A moment bootstrap for the spinless t–V model on the honeycomb lattice with second-neighbour bonds at n = 1/3

Spinless fermions move on an infinite two-dimensional lattice with sites A and B in each cell. Each cell's bonds, with the far end's cell offset in brackets, are of two types:
  α (first neighbours): A–B, B–A(1,0), B–A(0,1), with t = 1, V = 2
  β (second neighbours): A–A(1,0), B–B(1,0), A–A(0,1), B–B(0,1), A–A(1,−1), B–B(1,−1), with t = 0.25, V = 0.5
Each site has nine bonds.

  H = Σ_bonds [−t T_ij + V n_i n_j],

with T_ij = c†_i c_j + h.c. and n_i = c†_i c_i. There are n = 1/3 fermions per site, or 2/3 per cell, and e is the ground-state energy per site. Which families of operators raise the lower bound on e most?

Bounds on e are rounded outwards (lower ones down, upper ones up), and a tiny safety margin can shift even round values. Gaps and percentages come from the rounded bounds.

For any operators O_a, the matrix ⟨O_a† O_b⟩ is positive semidefinite. The expectation values (moments) of a ground state averaged over the symmetries of H obey this. So the least energy of all symmetric moments that do, and that have the given density, is a lower bound, which a sum of squares certifies. Sites are named by position, so B10 is site B of cell (1,0). The equation of motion
  [c(A11), H] = −0.25 [c(A01) + c(A02) + c(A10) + c(A12) + c(A20) + c(A21)] − [c(B01) + c(B10) + c(B11)] + 0.5 [n(A01) + n(A02) + n(A10) + n(A12) + n(A20) + n(A21)] c(A11) + 2 [n(B01) + n(B10) + n(B11)] c(A11)
suggests which O to try.

Positive density matrices on single bonds, kept throughout, give e ≥ −1.5001. At that optimum the amplitudes g = ⟨c†_i c_j⟩ around a site have Σg² = 9 × 0.3333² ≈ 1.000, above Pauli's limit ⟨n⟩(1 − ⟨n⟩) = 0.333 × 0.667 ≈ 0.222. Operators are taken from windows: those of radius 0 to 3, counted in bonds, around the site A00 hold 1, 10, 31 and 64 sites. Taking as O every c_i and c†_i in the largest window gives −0.7606. With windows of radius 0, 1, 2 and 3 this bound is −1.5001, −0.8557, −0.7729 and −0.7606.

Upper bounds come from trial states. Uncorrelated sites, filled at random, have energy 0.5. A Hartree–Fock state with about equal densities on all sites gives e ≤ −0.3979. Separate strips holding 22/27 of the bonds, in matrix-product states of bond dimension 50, give e ≤ −0.3740. A gap is the distance from a lower bound to −0.3979, relative to the energy 0.5 + 0.3979 = 0.8979 gained over the uncorrelated sites.

Each round now tries every remaining family and keeps the best. One-site operators fill the window of radius 2, and the others that of radius 1, which has 24 bonds. Here a pair i, j is a bond; l is two bonds from i; ñ_i = n_i − ½. Adjoints are included. The 6-site ρ is the density matrix of the sites B00 A01 B01 A10 B10 A11. A ground state also has ⟨[H, O]⟩ = 0, which is tried for number-conserving O of low degree whose equation needs no new moments. Each entry is the rise of the rounded lower bound, in percent of the distance 0.3627 from −0.7606 to the upper bound, and 0 stands for anything under 0.05.
family | new moments at first | round 1 | round 2
{n_i, c†_i c_j} | 108 | 58.8 | 2.1
c_i c_j | 33 | 37.4 | 0
ñ_i c_j | 231 | 72.0 | kept
ñ_i ñ_j | 28 | 0 | 0
c_i c_l | 43 | 0 | 0
ñ_i c_l | 324 | 16.3 | 5.9
6-site ρ | 61 | 29.7 | 0.2
⟨[H, O]⟩ = 0 | 0 | no equations | 0.1
Most of what {n_i, c†_i c_j} offered in round 1 is also supplied by ñ_i c_j. Most of what c_i c_j offered in round 1 is also supplied by ñ_i c_j.

In the ladder each row adds to those above it. The last columns are some uncertified means at one optimum. Sums and limits use their unrounded values.
added | moments | largest matrix | seconds for this solve alone | lower bound | gap | T_ij on α | n_i n_j on α | T_ij on β | n_i n_j on β | Σg² | Pauli's limit
bonds only | 5 | 2 | <0.1 | −1.5001 | 123% | 0.667 | 0.000 | 0.667 | 0.000 | 1.000 | 0.222
c_i | 39 | 64 | <0.1 | −0.7606 | 40% | 0.441 | 0.000 | 0.133 | 0.000 | 0.172 | 0.222
ñ_i c_j | 270 | 112 | 0.5 | −0.4993 | 11% | 0.427 | 0.031 | 0.119 | 0.092 | 0.158 | 0.222
ñ_i c_l | 579 | 154 | 2 | −0.4779 | 8.9% | 0.425 | 0.033 | 0.121 | 0.101 | 0.157 | 0.222
all the others at once | 778 | 154 | 3 | −0.4772 | 8.8% | 0.426 | 0.035 | 0.122 | 0.100 | 0.159 | 0.222

From the bound −0.4779 after round 2, leaving out ñ_i c_j costs 0.2235; c_i costs 0.2096; ñ_i c_l costs 0.0214.

The gap 0.0793 of the best bound splits among the terms of H by the difference of their uncertified means:
term | coefficient per site | mean in the bound | in the best trial state | part of the gap
T_ij on α bonds | −1.5 | 0.4263 | 0.4358 | −0.014
n_i n_j on α bonds | 3 | 0.0345 | 0.0636 | 0.087
T_ij on β bonds | −0.75 | 0.1222 | 0.1276 | −0.004
n_i n_j on β bonds | 1.5 | 0.1002 | 0.1070 | 0.010

Result: −0.4772 ≤ e ≤ −0.3979, a gap of 8.8%.